Proving the ground-state spin of a dimer of σ-, π- and δ-bonded ions with four electrons as the crystal field varies

The cluster has eight orbitals and four electrons, with model parameters in eV:
- ions A and B: orbitals σ, π, π′ and δ at ε = 0; U = 2.5, J = 0.5
Each atom has Σ εᵢnᵢ + U Σ nᵢ↑nᵢ↓, plus Kanamori's (U − 5J/2)nᵢnⱼ − 2J Sᵢ·Sⱼ + J(c†ᵢ↑c†ᵢ↓cⱼ↓cⱼ↑ + h.c.) for each pair of its orbitals. The hopping −t Σσ (c†ᵢσ cⱼσ + h.c.) has t = 2.8 for A(σ)–B(σ); t = 1.4 for A(π)–B(π) and A(π′)–B(π′); t = 0.35 for A(δ)–B(δ).

Let H(λ) be this Hamiltonian with λ eV added to the levels of A(π) and B(π). E(S) is the finite model's lowest energy with four electrons and total spin S. Which spin is lowest at each point of 0 ≤ λ ≤ 1.5?

Lower bounds are rounded down, intervals where the spin is proved are rounded inwards, and those that contain a crossing outwards. Percentages come from the printed intervals.

Values on a grid prove nothing in between, but each E is a minimum of functions linear in λ, and so is concave. It therefore lies above the chord through any two lower bounds, between their points, and below the straight line ⟨H(λ)⟩ of any one trial state, whose slope is that state's occupation of the raised orbitals. The lower bounds below come from verified Cholesky factorizations (the numbers of multiplets are 336 for S = 0 and 378 for S = 1; 0.2 s in all), and the lines from the lowest state at each point, rounded upwards.

λ | E(0) ≥ | line above E(0) | E(1) ≥ | line above E(1) | other spins ≥
0 | −4.1032 | −4.1031 + 1.0013λ | −4.4882 | −4.4881 + 1.0014λ | −3.1546
0.49 | −3.9902 | −4.0087 + 0.038λ | −3.9976 | −4.488 + 1.0011λ | −2.6646
0.6 | −3.9867 | −4.003 + 0.0274λ | −3.8875 | −4.488 + 1.0011λ | −2.5546
1.5 | −3.9748 | −3.9851 + 0.007λ | −3.4686 | −3.4725 + 0.0027λ | −1.7297

The lines above E(0) from λ = 0.6 and 1.5 meet at λ ≈ 0.87745, at a height of −3.9790. The nearest rival chord, under E(1), is at −3.7584 there and clears both ends too, so S = 0 on that whole interval. Between λ = 0.49 and 0.6, the chord under E(0) minus the line −4.488 + 1.0011λ above E(1) goes from 0.007261 to −0.09936, which gives S = 1 from 0.49 up to 0.49749. Between λ = 0.6 and 0.49, the chord under E(1) minus the line −4.003 + 0.0274λ above E(0) goes from 0.09906 to −0.008026, which gives S = 0 from 0.6 down to 0.499. The points were chosen one at a time, each near the middle of a long stretch that was still open. Using every interval's chords and the lines from its two ends, they decide this much:

point added | proved | share of the range left open
0 and 1.5 | S = 1 on (0, 0.42); S = 0 on (0.75, 1.5) | 22%
0.6 | S = 1 on (0, 0.476); S = 0 on (0.499, 1.5) | 1.5%
0.49 | S = 1 on (0, 0.49749); S = 0 on (0.49781, 1.5) | 0.021%

The triplet and the singlet cross somewhere in 0.49749 ≤ λ ≤ 0.49781. At λ = 0.49 their lines' slopes are 1.0011 and 0.038, so raising λ favours the singlet.